A moment hierarchy for Mn₁₄ as a heptagonal prism

All 14 sites are Mn³⁺ (s = 2). H = Σ J Sᵢ·Sⱼ over 21 bonds (model values, cm⁻¹):
J = 10 on 1–2, 1–7, 2–3, 3–4, 4–5, 5–6, 6–7, 8–9, 8–14, 9–10, 10–11, 11–12, 12–13, 13–14
J = −8 on 1–8, 2–9, 3–10, 4–11, 5–12, 6–13, 7–14
It has 6.1×10⁹ states and 28 site symmetries. Enclose its ground-state energy E₀.

Bounds are rounded outwards (lower ones down, upper ones up), and μ is rounded up. Gaps and percentages come from the printed bounds.

Luttinger–Tisza. The matrix J has det(x − J) = (x − 12)(x − 28)(x³ − 14x² − 168x + 728)²(x³ + 34x² + 152x − 1448)². Its lowest eigenvalue is about −26.019 (2-fold), so J + μ ⪰ 0 for μ = 26.02. Then H + ½Σ μSᵢ² is a sum of squares, and E₀ ≥ −½Σ μ s(s+1) = −½(14×26.02×6) ≥ −1092.84. With s² instead, unentangled states have ⟨H⟩ ≥ −728.56.

Or split H into solvable pieces and their symmetry images, and add up the minima. S(A) sums the spins on the sites A:
  5 S₁·S(2,7) ≥ −5×2×(4 + 1) = −50 [14 images]
  −8 S₁·S₈ ≥ −8×2×2 = −32; likewise S₂·S₉, S₃·S₁₀, S₄·S₁₁, S₅·S₁₂, S₆·S₁₃ and S₇·S₁₄
Pairs in several pieces get their full J: 2×5 = 10 on 1–2 (and pairs equivalent by symmetry). So E₀ ≥ −14×50 − 7×32 = −924. Luttinger–Tisza's optimum would make −8 S₁·S₈ ≈ −48, below its minimum.

From above, couple spins of sizes a and b to c (a ⊗ b → c), step by step. In a coupled state Sᵢ acts as gᵢS(A) (projection theorem), with g = 1 at first. Joining A to B adds the energy K times the product S(A)·S(B), where K = Σ J gᵢgⱼ over the bonds between them:
  Align S(1,6,8,13) to 8: g = 1/4, inner bonds −2×8×4 = −64.
  Align S(2,4,9,11) to 8: g = 1/4, inner bonds −2×8×4 = −64.
  Align S(3,10) to 4: g = 1/2, inner bonds −8×4 = −32.
  Align S(5,12) to 4: g = 1/2, inner bonds −8×4 = −32.
  Align S(7,14) to 4: g = 1/2, inner bonds −8×4 = −32.
  S(2,4,9,11) with S(3,10), 8 ⊗ 4 → 4: product (20 − 72 − 20)/2 = −36, K = 4×10×(1/4)×(1/2) = 5, energy −180; g scales by (72 − 36)/20 = 9/5 and −4/5.
  S(2,3,4,9,10,11) with S(5,12), 4 ⊗ 4 → 4: product (20 − 20 − 20)/2 = −10, K = 2×10×(9/20)×(1/2) = 4.5, energy −45; g scales by 1/2 and 1/2.
  S(2,3,4,5,9,10,11,12) with S(7,14), 4 ⊗ 4 → 8: product (72 − 20 − 20)/2 = 16, K = 0, energy 0; g scales by 1/2 and 1/2.
  S(1,6,8,13) with S(2,3,4,5,7,9,10,11,12,14), 8 ⊗ 8 → 0: product (0 − 72 − 72)/2 = −72, K = 2×10×(9/80)×(1/4) + 4×10×(1/4)×(1/4) + 2×10×(1/8)×(1/4) = 3.6875, energy −265.5.
So E₀ ≤ −2×64 − 3×32 − 180 − 45 − 265.5 = −714.5, with S = 0.

Matrix-product states of spin 0 keeping 10, 30, 100 and 300 multiplets (16 s) certify E₀ ≤ −799.22, −812.77, −814.20 and −814.23. From below, minimize ⟨H⟩ over moments that obey ⟨O†O⟩ ≥ 0 for O in a growing span of operators, and two commutator conditions that any ground state meets. Quadratics are Sᵢ·Sⱼ, Sᵢ×Sⱼ and the symmetric traceless tensors SᵢᵃSⱼᵇ (also with i = j). Gaps are relative to the best trial energy, −814.23:
  the identity and the 14 spins, which is Luttinger–Tisza with the best μ (7 moments, <0.1 s): E₀ ≥ −1092.82, gap 34%
  + quadratics on the 21 bonds (58 moments, 0.1 s): E₀ ≥ −833.26, gap 2.3%
  + quadratics on 49 pairs within distance 2 (148 moments, 0.2 s): E₀ ≥ −826.84, gap 1.5%
  + quadratics on all 91 pairs (194 moments, 0.4 s): E₀ ≥ −821.79, gap 0.93%
  + ⟨[H, Sᵢ·Sⱼ×Sₖ]⟩ = 0 (194 moments, 0.3 s): E₀ ≥ −821.24, gap 0.86%
  + ⟨[O†, [H, O]]⟩ ≥ 0 (194 moments, 1 s): E₀ ≥ −820.08, gap 0.72%
  + Sᵢ(Sⱼ·Sₖ) and Sᵢ·Sⱼ×Sₖ on connected sites (725 moments, 2 s): E₀ ≥ −815.36, gap 0.14%
So −58.240 ≤ E₀/14 ≤ −58.159. Entanglement gains at least −728.56 + 814.23 = 85.67 cm⁻¹, and the enclosure's width, 1.13, is 1.3% of that.

The quadratics gain 271.03 in reaching −821.79. That bound falls to −849.81 (10% of the gain lost) without Sᵢ·Sⱼ, falls to −1003.91 (67% of the gain lost) without Sᵢ×Sⱼ and falls to −821.82 (under 1% of the gain lost) without the tensors.

Uncertified mean ⟨Sᵢ·Sⱼ⟩ in the last relaxation (trial state in brackets):
  distance 1: −4.31 (−4.30) on 14 pairs like 1–2, 3.78 (3.79) on 7 pairs like 1–8
  distance 2: 2.42 (2.41) on 14 pairs like 1–3, −3.61 (−3.62) on 14 pairs like 1–9
  distance 3: −0.86 (−0.85) on 14 pairs like 1–4, 2.31 (2.31) on 14 pairs like 1–10
  distance 4: −0.83 (−0.83) on 14 pairs like 1–11
The pieces' gap of 13% arises as the trial state's unrounded correlations give 5 S₁·S(2,7) ≈ −43.0 against −50 and −8 S₁·S₈ ≈ −30.3 against −32.

With ⟨H⟩ at most the trial energy, quadratics and commutators certify that in any ground state ⟨Sᵢ·Sⱼ⟩, averaged over the 7 pairs like 1–8, is in [3.57, 3.85], out of [−6, 4]. Likewise S(S+1) ≤ 4.6, so the total spin is at most 1.